Order of two Bloch levels at M in a tetragonal lattice with space group P4₂22

A particle in the infinite continuum has H = −∇² + V, with

V = C₁ + 2.5 C₂ + C₃
C₁ = cos x cos z − cos y cos z
C₂ = sin x sin y sin z
C₃ = cos x cos 2z + cos y cos 2z

The coordinates are the phases bᵢ·r of the cell's reciprocal basis, so ∇² = ∂x² + ∂y² + 0.75∂z², with energies in units of ħ²b₁²/2m. Reciprocal vectors G = (h, j, l) have integer entries, and |G|² = h² + j² + 0.75l².

At Bloch vector k = (1/2, 1/2, 0), sector A is odd under (x, y, z) → (−x, −y, z) and (−x, y, −z). Sector B is even under (−y, −x, −z + π), and odd under (−x, y, −z). Bound their lowest levels, E_A and E_B, and Δ = E_B − E_A.

Bounds are rounded outwards (lower ones down, upper ones up). Percentages, and bounds on Δ for this V, come from the printed numbers.

Term by term V ≥ −(1×2 + 2.5×1 + 1×2) = −6.5, and subdividing the cell proves V ≥ v = −2.91.

Sector A has symmetrized waves of kinetic energy 0.5, 1.25, 1.25, …, of which 19 are needed.

function | kinetic energy t | mean square
f₁ = sin(x/2) cos(y/2) | 0.5 | 1/4
f₂ = cos(x/2) sin(y/2) sin z | 1.25 | 1/8
f₃ = sin(x/2) cos(y/2) cos z | 1.25 | 1/8
f₄ = sin(3x/2) cos(y/2) | 2.5 | 1/4
f₅ = sin(x/2) cos(3y/2) | 2.5 | 1/4
f₆ = cos(3x/2) sin(y/2) sin z | 3.25 | 1/8
f₇ = sin(3x/2) cos(y/2) cos z | 3.25 | 1/8
f₈ = cos(x/2) sin(3y/2) sin z | 3.25 | 1/8
f₉ = sin(x/2) cos(3y/2) cos z | 3.25 | 1/8
f₁₀ = cos(x/2) sin(y/2) sin 2z | 3.5 | 1/8
f₁₁ = sin(x/2) cos(y/2) cos 2z | 3.5 | 1/8
f₁₂ = cos(3x/2) sin(3y/2) sin z | 5.25 | 1/8
f₁₃ = cos(3x/2) sin(y/2) sin 2z | 5.5 | 1/8
f₁₄ = sin(3x/2) cos(y/2) cos 2z | 5.5 | 1/8
f₁₅ = cos(x/2) sin(3y/2) sin 2z | 5.5 | 1/8
f₁₆ = sin(x/2) cos(3y/2) cos 2z | 5.5 | 1/8
f₁₇ = cos(3x/2) sin(3y/2) sin 2z | 7.5 | 1/8
f₁₈ = sin(3x/2) cos(y/2) cos 3z | 9.25 | 1/8
f₁₉ = sin(x/2) cos(3y/2) cos 3z | 9.25 | 1/8

C₁f₁ = −f₃ + (1/2) f₇ − (1/2) f₉
C₂f₁ = (1/4) f₂ − (1/4) f₆ + (1/4) f₈ − (1/4) f₁₂
C₃f₁ = (1/2) f₁₄ + (1/2) f₁₆
Vf₁ = 0.625 f₂ − f₃ − 0.625 f₆ + 0.5 f₇ + 0.625 f₈ − 0.5 f₉ − 0.625 f₁₂ + 0.5 f₁₄ + 0.5 f₁₆
C₁f₃ = −(1/2) f₁ + (1/4) f₄ − (1/4) f₅ − (1/2) f₁₁ + (1/4) f₁₄ − (1/4) f₁₆
C₂f₃ = (1/8) f₁₀ − (1/8) f₁₃ + (1/8) f₁₅ − (1/8) f₁₇
C₃f₃ = (1/4) f₇ + (1/4) f₉ + (1/4) f₁₈ + (1/4) f₁₉
Vf₃ = −0.5 f₁ + 0.25 f₄ − 0.25 f₅ + 0.25 f₇ + 0.25 f₉ + 0.3125 f₁₀ − 0.5 f₁₁ − 0.3125 f₁₃ + 0.25 f₁₄ + 0.3125 f₁₅ − 0.25 f₁₆ − 0.3125 f₁₇ + 0.25 f₁₈ + 0.25 f₁₉

So f₁ has energy θ = 0.5, and squared couplings (after normalization) w₂ = 0.625²/2 = 0.1953125, w₃ = 1²/2 = 0.5, w₆ = 0.625²/2 = 0.1953125, w₇ = 0.5²/2 = 0.125, w₈ = 0.625²/2 = 0.1953125, w₉ = 0.5²/2 = 0.125, w₁₂ = 0.625²/2 = 0.1953125, w₁₄ = 0.5²/2 = 0.125 and w₁₆ = 0.5²/2 = 0.125. Orthogonal to f₁ and f₃, H ≥ t + v ≥ 1.25 − 2.91 = −1.66. So E = −1.78 is a lower bound if the Schur complement of H − E on f₁ and f₃ is nonnegative. Each other function lowers that by at most the product of its couplings over t + v − E, which leaves 1/4 × [[a, b], [b, c]], with
a = 2.28 − 0.1953125/0.12 − 0.640625/2.12 − 0.1953125/4.12 − 0.25/4.37 ≥ 0.245
c = 1.515 − 0.125/1.37 − 0.0625/2.12 − (89/512)/2.37 − (41/256)/4.37 − (25/512)/6.37 − 0.0625/8.12 ≥ 1.268
b = −0.5
As a > 0 and ac ≥ b², E_A ≥ −1.78. From above, f₁ + u f₃ has energy (0.5 − u + 0.625 u²)/(1 + 0.5 u²), and u = 0.85 gives E_A ≤ 0.08.

Sector B starts at t = 0.5, 1.25, 2.5, …, of which 13 are needed.

function | t | mean square
g₁ = sin(x/2) sin(y/2) | 0.5 | 1/4
g₂ = cos(x/2) cos(y/2) sin z | 1.25 | 1/8
g₃ = sin(3x/2) sin(y/2) + sin(x/2) sin(3y/2) | 2.5 | 1/2
g₄ = sin(3x/2) sin(y/2) cos z − sin(x/2) sin(3y/2) cos z | 3.25 | 1/4
g₅ = cos(3x/2) cos(y/2) sin z + cos(x/2) cos(3y/2) sin z | 3.25 | 1/4
g₆ = sin(x/2) sin(y/2) cos 2z | 3.5 | 1/8
g₇ = sin(3x/2) sin(3y/2) | 4.5 | 1/4
g₈ = cos(3x/2) cos(3y/2) sin z | 5.25 | 1/8
g₉ = sin(3x/2) sin(y/2) cos 2z + sin(x/2) sin(3y/2) cos 2z | 5.5 | 1/4
g₁₀ = cos(3x/2) cos(y/2) sin 2z − cos(x/2) cos(3y/2) sin 2z | 5.5 | 1/4
g₁₁ = cos(x/2) cos(y/2) sin 3z | 7.25 | 1/8
g₁₂ = sin(3x/2) sin(3y/2) cos 2z | 7.5 | 1/8
g₁₃ = cos(3x/2) cos(y/2) sin 3z + cos(x/2) cos(3y/2) sin 3z | 9.25 | 1/4

C₁g₁ = (1/2) g₄
C₂g₁ = (1/4) g₂ − (1/4) g₅ + (1/4) g₈
C₃g₁ = −g₆ + (1/2) g₉
Vg₁ = 0.625 g₂ + 0.5 g₄ − 0.625 g₅ − g₆ + 0.625 g₈ + 0.5 g₉
C₁g₂ = (1/4) g₁₀
C₂g₂ = (1/8) g₁ + (1/8) g₃ − (1/8) g₆ + (1/8) g₇ − (1/8) g₉ − (1/8) g₁₂
C₃g₂ = −(1/2) g₂ − (1/4) g₅ + (1/2) g₁₁ + (1/4) g₁₃
Vg₂ = 0.3125 g₁ − 0.5 g₂ + 0.3125 g₃ − 0.25 g₅ − 0.3125 g₆ + 0.3125 g₇ − 0.3125 g₉ + 0.25 g₁₀ + 0.5 g₁₁ − 0.3125 g₁₂ + 0.25 g₁₃

Here θ = 0.5, and w₂ = 0.625²/2 = 0.1953125, w₄ = 0.5² = 0.25, w₅ = 0.625² = 0.390625, w₆ = 1²/2 = 0.5, w₈ = 0.625²/2 = 0.1953125 and w₉ = 0.5² = 0.25. Keeping g₁ and g₂, with E = −0.8 below 2.5 − 2.91:
a = 1.3 − 0.640625/1.14 − 0.5/1.39 − 0.1953125/3.14 − 0.25/3.39 ≥ 0.242
c = 0.775 − 0.1953125/0.39 − 0.0625/1.14 − (25/512)/1.39 − (25/256)/2.39 − (41/256)/3.39 − 0.125/5.14 − (25/512)/5.39 − 0.0625/7.14 ≥ 0.054
|b| = |0.3125 − 0.15625/1.14 − 0.15625/1.39 + 0.15625/3.39| ≤ 0.11
As a > 0 and ac ≥ b², E_B ≥ −0.8. From above, g₁ + u g₂ has energy (0.5 + 0.625 u + 0.375 u²)/(1 + 0.5 u²), and u = −1.1 gives E_B ≤ 0.17.

So far −0.88 ≤ Δ ≤ 1.95, which leaves the order open. Now let P project on a sector's n functions of least kinetic energy, listed above or not. Ritz's upper bound ignores the rest. Schur's lower bound keeps the couplings to them, but lowers V to −2.91 among them. Aronszajn's lowers W = V + 2.91 ≥ 0 to WP(PWP)⁻¹PW, and also bounds the second level, which Temple's inequality needs.

sector | n | Ritz (upper) | Schur | Aronszajn | Temple | (upper − best lower)/splitting | time
A | 1 | 0.50 | −1.99 | −1.74 | no bound | 1726% | 5 ms
A | 3 | −0.03 | −0.86 | −0.61 | no bound | 447% | 5 ms
A | 9 | −0.18 | −0.40 | −0.38 | −3.04 | 154% | 6 ms
A | 20 | −0.278 | −0.301 | −0.299 | −0.449 | 16% | 8 ms
A | 44 | −0.2909 | −0.2936 | −0.2934 | −0.3237 | 1.9% | 13 ms
A | 107 | −0.292945 | −0.292974 | −0.292974 | −0.293635 | 0.022% | 35 ms
A | 240 | −0.29297026 | −0.29297034 | −0.29297035 | −0.29297352 | 6.2×10⁻⁵% | 0.2 s
B | 1 | 0.50 | −1.78 | −1.69 | no bound | 1688% | 5 ms
B | 3 | 0.10 | −0.69 | −0.50 | no bound | 462% | 5 ms
B | 7 | −0.04 | −0.27 | −0.24 | −1.47 | 154% | 6 ms
B | 16 | −0.154 | −0.167 | −0.167 | −0.305 | 10% | 7 ms
B | 36 | −0.16262 | −0.16334 | −0.16331 | −0.17785 | 0.53% | 10 ms
B | 81 | −0.1632089 | −0.1632136 | −0.1632135 | −0.1633888 | 0.0035% | 20 ms
B | 179 | −0.16321306 | −0.16321307 | −0.16321308 | −0.16321334 | 7.7×10⁻⁶% | 73 ms

Hence 0.12975719 ≤ Δ ≤ 0.12975728, and A is lower. Among all the levels at this k (uncertified), E_A is shared by bands 1 and 2 and E_B is band 3.

First-order perturbation theory gives Δ = 0, missing the splitting. Second order gives 0.5 − 0.6953125/0.75 − 0.640625/2.75 − 0.1953125/4.75 − 0.25/5 ≈ −0.751 for A, which is provably too low, by about 353% of |Δ|. For B it gives 0.5 − 0.1953125/0.75 − 0.640625/2.75 − 0.5/3 − 0.1953125/4.75 − 0.25/5 ≈ −0.251, which is provably too low, by about 68% of |Δ|.

By Hellmann–Feynman, ⟨C⟩ is a level's slope in that term's amplitude. Every term has mean 0 in f₁ and g₁. The means in the converged states are uncertified, and the last column is proved.

term | mean in state A | in state B | Δ without the term
C₁ | −0.64 | −0.14 | [−0.0936, −0.0935]
C₂ | −0.19 | −0.29 | [0.278, 0.279]
C₃ | −0.09 | −0.31 | [0.241, 0.242]

Removing C₁ reverses the order.